A sum of squares for a Heisenberg magnet on a graph of six sites and six bonds

Site i has spin sᵢ and spin vector Sᵢ (ħ = 1). Enclose the lowest eigenvalue E₀ of
  (a) H = S₁·S₂ + 2S₂·S₃ + 2S₃·S₄ + 2S₃·S₅ + 2S₃·S₆ + 2S₅·S₆, with all spins 1/2
  (b) H = S₁·S₂ + S₂·S₃ + S₃·S₄ + S₃·S₅ + S₃·S₆ + S₅·S₆, with all spins 1/2
  (c) H = 3S₁·S₂ + 2S₂·S₃ + 5S₃·S₄ + 3S₃·S₅ + 3S₃·S₆ + 3S₅·S₆, with all spins 1/2

Bounds are rounded outwards (lower ones down, upper ones up). Percentages come from the rounded numbers as printed.

(a) The aim is to write the energy as a constant plus squares A†A, whose means cannot be negative. Write [i j] for 4Sᵢ·Sⱼ. For spins ½, [i j]² = 3 − 2[i j] and [i j][j k] + [j k][i j] = 2[i k]. H is unchanged by the site permutation (5 6). Average the ground state over the group that this generates, and write ≃ between operators that then have equal means. Let K = 4H ≃ [1 2] + 2[2 3] + 2[3 4] + 4[3 5] + 2[5 6], and take
  A₁ = 11 + 3[1 2] + 2[2 3]
    A₁² = 160 + 48[1 2] + 36[2 3] + 12[1 3]
  A₂ = 6 + [2 3] + 2[3 4]
    A₂² = 51 + 10[2 3] + 16[3 4] + 4[2 4]
  A₃ = 3 + [3 5] + [3 6] + [5 6]
    A₃² = 18 + 6[3 5] + 6[3 6] + 6[5 6] ≃ 18 + 12[3 5] + 6[5 6]
Let W = A₁² + 6A₂² + 16A₃², and compare it with the energy term by term:
operator | coefficient in W | in 48K
[1 2] | 48 | 48
[2 3] | 36 + 6·10 = 96 | 96
[3 4] | 6·16 = 96 | 96
[3 5] | 16·12 = 192 | 192
[5 6] | 16·6 = 96 | 96
[1 3] | 12 | 0
[2 4] | 6·4 = 24 | 0
1 | 160 + 6·51 + 16·18 = 754 | 0
So 48K ≃ W − 754 − 12[1 3] − 24[2 4]. As ⟨W⟩ ≥ 0 and each bracket is −3 or 1, 4E₀ ≥ (−754 − 12 − 24)/48 = −395/24 ≥ −16.4584.

For an upper bound, take 2a − b, where a = (1,2)(3,4)(5,6), b = (1,4)(2,3)(5,6) are products of singlets (↑↓ − ↓↑)/√2. Between two of them, Sᵢ·Sⱼ is −3/4 or 3/4 times the overlap if their bonds link i to j in an odd or even number of steps, and otherwise 0. So
  ⟨a|H|a⟩ = (3/4)(−1 − 2 − 2) = −15/4
  ⟨a|b⟩ = −1/2, ⟨a|H|b⟩ = (−3/8)(−1 − 2 − 2 − 2) = 21/8
  ⟨b|H|b⟩ = (3/4)(−2 − 2) = −3
and ⟨H⟩ = [4·(−15/4) − 4·(21/8) − 3]/[4 − 4·(−1/2) + 1] = −57/14 ≤ −4.0714.

Hence −4.1146 ≤ E₀ ≤ −4.0714, a gap of 1.1% of the trial energy's depth below the spectrum's mean (at 0). Numerically (uncertified) E₀ ≈ −4.0729, so the lower bound has 97% of the slack.

(b) Average as before. Let K = 4H ≃ [1 2] + [2 3] + [3 4] + 2[3 5] + [5 6], and take
  A₁ = 8 + 7[2 3] + 10[2 4] + 3[3 4]
    A₁² = 538 + 74[2 3] + 2[2 4] + 170[3 4]
  A₂ = 7 + 2[1 2] + [2 3]
    A₂² = 64 + 20[1 2] + 12[2 3] + 4[1 3]
  A₃ = 3 + [3 5] + [3 6] + [5 6]
    A₃² = 18 + 6[3 5] + 6[3 6] + 6[5 6] ≃ 18 + 12[3 5] + 6[5 6]
Let W = A₁² + 9A₂² + 30A₃²:
operator | in W | in 180K
[1 2] | 9·20 = 180 | 180
[2 3] | 74 + 9·12 = 182 | 180
[3 4] | 170 | 180
[3 5] | 30·12 = 360 | 360
[5 6] | 30·6 = 180 | 180
[2 4] | 2 | 0
[1 3] | 9·4 = 36 | 0
1 | 538 + 9·64 + 30·18 = 1654 | 0
So 180K ≃ W − 1654 − 2[2 3] + 10[3 4] − 2[2 4] − 36[1 3]. Thus 4E₀ ≥ (−1654 − 2 − 30 − 2 − 36)/180 = −431/45 ≥ −9.5778.

For an upper bound, take 3a − b, where a = (1,2)(3,4)(5,6), b = (1,4)(2,3)(5,6). So
  ⟨a|H|a⟩ = (3/4)(−1 − 1 − 1) = −9/4
  ⟨a|b⟩ = −1/2, ⟨a|H|b⟩ = (−3/8)(−1 − 1 − 1 − 1) = 3/2
  ⟨b|H|b⟩ = (3/4)(−1 − 1) = −3/2
and ⟨H⟩ = [9·(−9/4) − 6·(3/2) − 3/2]/[9 − 6·(−1/2) + 1] = −123/52 ≤ −2.3653.

Hence −2.3945 ≤ E₀ ≤ −2.3653, a gap of 1.2% of the trial energy's depth below the spectrum's mean (at 0). Numerically E₀ ≈ −2.3660, so the lower bound has 98% of the slack.

(c) Average as before. Let K = 4H ≃ 3[1 2] + 2[2 3] + 5[3 4] + 6[3 5] + 3[5 6], and take
  A₁ = 9 + [2 3] + 3[3 4]
    A₁² = 111 + 16[2 3] + 36[3 4] + 6[2 4]
  A₂ = 3 + [3 5] + [3 6] + [5 6]
    A₂² = 18 + 6[3 5] + 6[3 6] + 6[5 6] ≃ 18 + 12[3 5] + 6[5 6]
Let W = A₁² + 4A₂²:
operator | in W | in 8K
[1 2] | 0 | 24
[2 3] | 16 | 16
[3 4] | 36 | 40
[3 5] | 4·12 = 48 | 48
[5 6] | 4·6 = 24 | 24
[2 4] | 6 | 0
1 | 111 + 4·18 = 183 | 0
So 8K ≃ W − 183 + 24[1 2] + 4[3 4] − 6[2 4]. Thus 4E₀ ≥ (−183 − 72 − 12 − 6)/8 = −273/8 = −34.125.

For an upper bound, take 5a − b, where a = (1,2)(3,4)(5,6), b = (1,4)(2,3)(5,6). So
  ⟨a|H|a⟩ = (3/4)(−3 − 5 − 3) = −33/4
  ⟨a|b⟩ = −1/2, ⟨a|H|b⟩ = (−3/8)(−3 − 2 − 5 − 3) = 39/8
  ⟨b|H|b⟩ = (3/4)(−2 − 3) = −15/4
and ⟨H⟩ = [25·(−33/4) − 10·(39/8) − 15/4]/[25 − 10·(−1/2) + 1] = −1035/124 ≤ −8.3467.

Hence −8.5313 ≤ E₀ ≤ −8.3467, a gap of 2.2% of the trial energy's depth below the spectrum's mean (at 0). Numerically E₀ ≈ −8.3556, so the lower bound has 95% of the slack.